Boundary terms in a cluster bound for the Hubbard model with exchange on the staggered dimer ladder at n = 1

Spin-½ electrons move on an infinite one-dimensional lattice with sites A, B, C and D in each cell. Each cell's bonds, with the far end's cell offset in brackets, are of three types:
  α (strong legs): A–B, D–C(1), with t = 1, J = −0.4
  β (weak legs): C–D, B–A(1), with t = 0.5, J = −0.1
  γ (rungs): A–C, B–D, with t = 1, J = −0.4
Each site has three bonds.

  H = Σ_bonds [−t T_ij + J S_i·S_j] + Σ_sites (U/2) q_i²,

with T_ij = Σ_σ (c†_iσ c_jσ + h.c.), q_i = n_i − 1 and S_i the spin at i. Here U = 2. There is n = 1 electron per site, and e is the ground-state energy per site.

Take the cluster A0 B0 C0 D0 A1 C1, with sites numbered 1 to 6 in that order. Sites are named by position, so B1 is site B of cell 1. Which equalities between the means of equivalent operators raise its lower bound on e most, starting from equal weights?

Bounds are rounded outwards (lower ones down, upper ones up). Gaps and percentages come from the printed numbers.

Averaging a ground state over the lattice's symmetries keeps its energy and gives equivalent terms equal means. All sites are equivalent. So if a cluster operator h has the same total coefficient, for each type of term, as one cell of H, then 4e = ⟨h⟩, which is at least the lowest level λ of h over all sectors of particle number and Sᶻ. Particle–hole symmetry makes a chemical potential unnecessary. A cluster's means refer to the lowest state of h, or to a mixture if there are several. The cluster has the bonds α 12 46, β 25 34, γ 13 24 56. Equal weights give
  h = −(T_12 + T_46) − 0.5(T_25 + T_34) − (2/3)(T_13 + T_24 + T_56) + (2/3)(q_1² + q_2² + q_3² + q_4² + q_5² + q_6²) − 0.4(S_1·S_2 + S_4·S_6) − 0.1(S_2·S_5 + S_3·S_4) − (4/15)(S_1·S_3 + S_2·S_4 + S_5·S_6),
and e ≥ −0.9167. The largest sector has 400 states. Some of the means that should agree are (uncertified)
  q_1² 0.410, q_2² 0.406, q_3² 0.282;
  T_13 0.839, T_24 0.209;
  S_1·S_3 −0.079, S_2·S_4 −0.006.

Upper bounds come from trial states. Uncorrelated sites, filled at random so as to minimize just the on-site terms, have energy 0. A Hartree–Fock state (local spins up to 0.15, hardly any net spin) gives e ≤ −0.7157. Matrix-product states of bond dimension 16, 40 and 100 give e ≤ −0.7590, −0.7682 and −0.7694. A gap is the distance from a lower bound to −0.7694, relative to the energy 0.7694 gained over the uncorrelated sites.

If operators F and G are equivalent in the lattice, a multiple of F − G may be added to h, and the best one forces ⟨F⟩ = ⟨G⟩. Below, operators are averaged over the permutations generated by (1 6)(2 4)(3 5). We write X_ij = Σ_σ (c†_iσ c_jσ + h.c.)(n_i,−σ − ½), Y_ij = Σ_σ (c†_iσ c_jσ + h.c.)(n_i,−σ − n_j,−σ)², S_ij = ½ c†_i σ c_j + h.c. (σ being the Pauli matrices) and R_kij = c†_k↑ c†_k↓ (c_i↓ c_j↑ + c_j↓ c_i↑) + h.c. For the five types of operator whose means disagree most, among simple ones on up to three orbitals, imposing just the most violated relation gives
  T_13 − T_24, with mean 0.630: e ≥ −0.8959;
  Y_13 − Y_24, with mean 0.401: e ≥ −0.8998;
  q_2² T_56 − q_3² T_24, with mean 0.347: e ≥ −0.8744;
  q_2² T_46 − q_3² T_12, with mean 0.257: e ≥ −0.9033;
  q_2² T_13 − q_1² T_24, with mean 0.250: e ≥ −0.9008.
Each step below makes such trials and keeps the best, reoptimizing all coefficients. An arrow is a translation, and ~ another symmetry.
step | F | G | their sites | ⟨F⟩, ⟨G⟩ before | both after | lower bound | its rise as a share of the starting gap
1 | q_2² T_56 | q_3² T_24 | B0 A1 C1 ~ C0 B0 D0 | 0.333, −0.014 | 0.208 | −0.8744 | 29%
2 | q_2² T_46 | q_3² T_12 | B0 D0 C1 ~ C0 A0 B0 | 0.590, 0.469 | 0.561 | −0.8717 | 1.8%
3 | T_13 | T_24 | A0 C0 ~ B0 D0 | 0.695, 0.490 | 0.630 | −0.8641 | 5.2%
4 | q_2² T_13 | q_1² T_24 | B0 A0 C0 ~ A0 B0 D0 | 0.237, 0.188 | 0.222 | −0.8627 | 1.0%
5 | q_2² | q_3² | B0 ~ C0 | 0.382, 0.375 | 0.381 | −0.8623 | 0.3%
6 | X_32 | X_26 | C0 B0 ~ B0 C1 | 0.055, 0.048 | 0.049 | −0.8621 | 0.1%
7 | R_314 | R_245 | C0 A0 D0 ~ B0 D0 A1 | 0.156, 0.149 | 0.151 | −0.8620 | 0.1%
8 | q_2 T_45 | q_3 T_14 | B0 D0 A1 ~ C0 A0 D0 | −0.147, −0.158 | −0.151 | −0.8620 | 0%
9 | S_3·S_14 | S_2·S_45 | C0 A0 D0 ~ B0 D0 A1 | −0.136, −0.146 | −0.143 | −0.8617 | 0.2%
10 | X_14 | X_23 | A0 D0 ~ B0 C0 | 0.027, 0.022 | 0.024 | −0.8616 | 0.1%
11 | S_2·S_14 | S_1·S_23 | B0 A0 D0 ~ A0 B0 C0 | −0.194, −0.198 | −0.196 | −0.8616 | 0%

Steps 1, 2, 4, 6, 7, 8, 9, 10 and 11 bring in operators that h did not contain. Rounded to three decimals, which removes step 2, the final certificate adds to h
  0.002(q_2² T_56 − q_3² T_24) + 0.376(T_13 − T_24) + 0.005(q_2² T_13 − q_1² T_24) + 1.087(q_2² − q_3²) + 0.046(X_32 − X_26) + 0.229(R_314 − R_245) + 0.115(q_2 T_45 − q_3 T_14) + 0.217(S_3·S_14 − S_2·S_45) + 0.194(X_14 − X_23) + 0.089(S_2·S_14 − S_1·S_23).
With 0, 1, 2, … electrons the lowest levels are about 4.00, 1.11, −1.21, −2.28, −2.98, −3.26, −3.446, −3.26, −2.98, −2.28, −1.21, 1.11, 4.00. The proved minimum gives e ≥ −3.4462/4 ≥ −0.8616.

Optimizing the weights of H's terms imposes 4 relations and gives −0.8627. Whole families, with P_ij = c†_i↑ c†_i↓ c_j↓ c_j↑ + h.c., add to that:
family | more relations | lower bound | share of that gap closed
+ X_ij | 2 | −0.8620 | 0.8%
+ S_k·S_ij | 2 | −0.8622 | 0.5%
+ q_k² T_ij | 4 | −0.8622 | 0.5%
+ R_kij | 2 | −0.8624 | 0.3%
+ q_k² S_i·S_j | 6 | −0.8624 | 0.3%
+ q_k T_ij | 2 | −0.8626 | 0.1%
+ the families on up to two orbitals together | 10 | −0.8616 | 1.2%
+ the families on up to three orbitals together | 26 | −0.8615 | 1.3%
The single families' largest mismatches at the optimized weights are X_32 0.064 against X_26 0.045; S_3·S_14 −0.127 against S_2·S_45 −0.142; q_2² T_56 0.219 against q_3² T_24 0.210; R_314 0.161 against R_245 0.149; q_3² S_2·S_4 −0.006 against q_2² S_5·S_6 −0.009; q_2 T_45 −0.149 against q_3 T_14 −0.161.
The families P_ij, Y_ij, q_i q_j, q_i² q_j² and S_i·S_j, with eight relations in all, gain next to nothing alone and have no row. The last row took 0.5 s from a warm start, and the eleven chosen relations reach 99.8% of its gain over their starting point.

The gap 0.0921 of the best bound splits among the terms of H by the difference of their uncertified means:
term | coefficient per site | mean in the bound | in the best trial state | part of the gap
q_i² | 1 | 0.382 | 0.372 | −0.010
T_ij on α bonds | −0.5 | 1.496 | 1.413 | 0.042
S_i·S_j on α bonds | −0.2 | −0.304 | −0.287 | −0.003
T_ij on β bonds | −0.25 | 1.014 | 0.355 | 0.165
S_i·S_j on β bonds | −0.05 | −0.146 | −0.010 | −0.007
T_ij on γ bonds | −0.5 | 0.634 | 0.843 | −0.105
S_i·S_j on γ bonds | −0.2 | −0.033 | −0.084 | 0.010

Result: −0.8615 ≤ e ≤ −0.7694, a gap of 12%. The lower bound comes from adding the families on up to three orbitals together, by a separate certificate that is not shown. The best mean-field energy found, −0.7157, is too high by 0.0537 to 0.1458.